Quenched free energy of a disordered Ising ladder

Ising spins ± sit on an infinite two-leg ladder. A step adds a rung, with weight u if its spins are equal or v if not, times x and y for equal spins along the first and second leg. Steps are independently of type A with (x, v) = (2, 4), B with (x, v) = (3, 1) or C with (x, v) = (6, 2), with probabilities 1/2, 1/4 and 1/4, and y = 2 and u = 1 throughout. Bound γ = lim ⟨ln Z⟩/N = −βf per step.

Bounds are rounded outwards (lower ones down, upper ones up), as are the least and greatest ratios below. Gaps come from the printed numbers.

The state is the last rung, parallel or opposite. From the old state (row) to the new (column), the transfer matrices are A = [5 16; 4 20], B = [7 5; 5 7] and C = [13 16; 8 26].

By Jensen, averaging Z itself bounds γ from above: (1/2)A + (1/4)B + (1/4)C = [30 53; 21 73]/4 has the characteristic polynomial 16λ² − 412λ + 1077 and top eigenvalue (103 + √6301)/8 ≈ 22.7974, so γ ≤ 3.1267. Multiplying each type's matrix by some c > 0 only adds ⟨ln c⟩ to γ, but can improve this annealed bound (Morita). Annealing shifts the types' frequencies to 0.515, 0.128 and 0.357, and c = (3, 6, 2) counters that. It gives [49 79; 35 107]/2, with eigenvalue (78 + √3606)/2 ≈ 69.0250, and subtracting (1/2) ln 3 + (1/4) ln 6 + (1/4) ln 2 leaves γ ≤ 3.0640. Such weights on runs of 2 and 3 steps give 3.0633671 and 3.0633667. From below, ln Z is convex in the entries' logarithms, so each entry may be replaced by its geometric mean: [6.90630 11.9628; 5.02973 16.4260] has eigenvalue 20.7670, and γ ≥ 3.0333.

End the product of matrices with the column e = (1, 1), which doesn't change γ. A step M after the k steps W multiplies Z by a weighted mean of the ratios of WMe's components to We's, whatever came earlier. So the mean logarithms of the least and greatest ratio bound γ.
k = 0: Ae = (21, 24): 21 to 24; Be = (12, 12): 12; Ce = (29, 34): 29 to 34. So (1/2) ln 21 + (1/4) ln 12 + (1/4) ln 29 ≤ γ ≤ (1/2) ln 24 + (1/4) ln 12 + (1/4) ln 34, or 2.985 ≤ γ ≤ 3.092.
k = 1: AAe = (489, 564): 163/7 to 47/2; ABe = (252, 288): 12; ACe = (689, 796): 689/21 to 199/6; BAe = (267, 273): 89/4 to 91/4; BBe = (144, 144): 12; BCe = (373, 383): 373/12 to 383/12; CAe = (657, 792): 657/29 to 396/17; CBe = (348, 408): 12; CCe = (921, 1116): 921/29 to 558/17. So 3.053 ≤ γ ≤ 3.067.
k = 2: AAAe = (11469, 13236): 23.453 to 1103/47; AABe = (5868, 6768): 12; AACe = (16181, 18676): 33.089 to 33.114; ABAe = (5703, 6528): 1901/84 to 68/3; ABBe = (3024, 3456): 12; ABCe = (7993, 9152): 31.718 to 286/9; ACAe = (15957, 18468): 23.159 to 23.202; ACBe = (8268, 9552): 12; ACCe = (22461, 26004): 32.599 to 32.669; BAAe = (6243, 6393): 2081/89 to 2131/91; BABe = (3204, 3276): 12; BACe = (8803, 9017): 32.970 to 33.030; BBAe = (3234, 3246): 539/24 to 541/24; BBBe = (1728, 1728): 12; BBCe = (4526, 4546): 2263/72 to 2273/72; BCAe = (8559, 8829): 22.946 to 23.053; BCBe = (4476, 4596): 12; BCCe = (12027, 12417): 32.243 to 32.421; CAAe = (15381, 18576): 1709/73 to 258/11; CABe = (7884, 9504): 12; CACe = (21693, 26208): 33.018 to 364/11; CBAe = (7839, 9234): 22.525 to 1539/68; CBBe = (4176, 4896): 12; CBCe = (10977, 12942): 31.543 to 2157/68; CCAe = (21213, 25848): 23.032 to 718/31; CCBe = (11052, 13392): 12; CCCe = (29829, 36384): 32.387 to 3032/93. The unrounded ratios give 3.0620 ≤ γ ≤ 3.0639.

Gaps are relative to the plain annealed bound's excess over the last row's midpoint, 0.0633.
k | sequences | γ ≥ | γ ≤ | gap | time
2 | 27 | 3.0620 | 3.0639 | 3.0% | <0.01 s
3 | 81 | 3.06320 | 3.06343 | 0.36% | <0.01 s
4 | 243 | 3.063346 | 3.063374 | 0.044% | <0.01 s
5 | 729 | 3.0633640 | 3.0633675 | 0.0055% | <0.01 s
6 | 2,187 | 3.06336627 | 3.06336671 | 0.00070% | <0.01 s

The periodic chain ABCA grows at 3.0587 per step, below γ. Long pure stretches, with eigenvalues (25 + √481)/2, 12 and (39 + √681)/2, give 3.0697, above γ.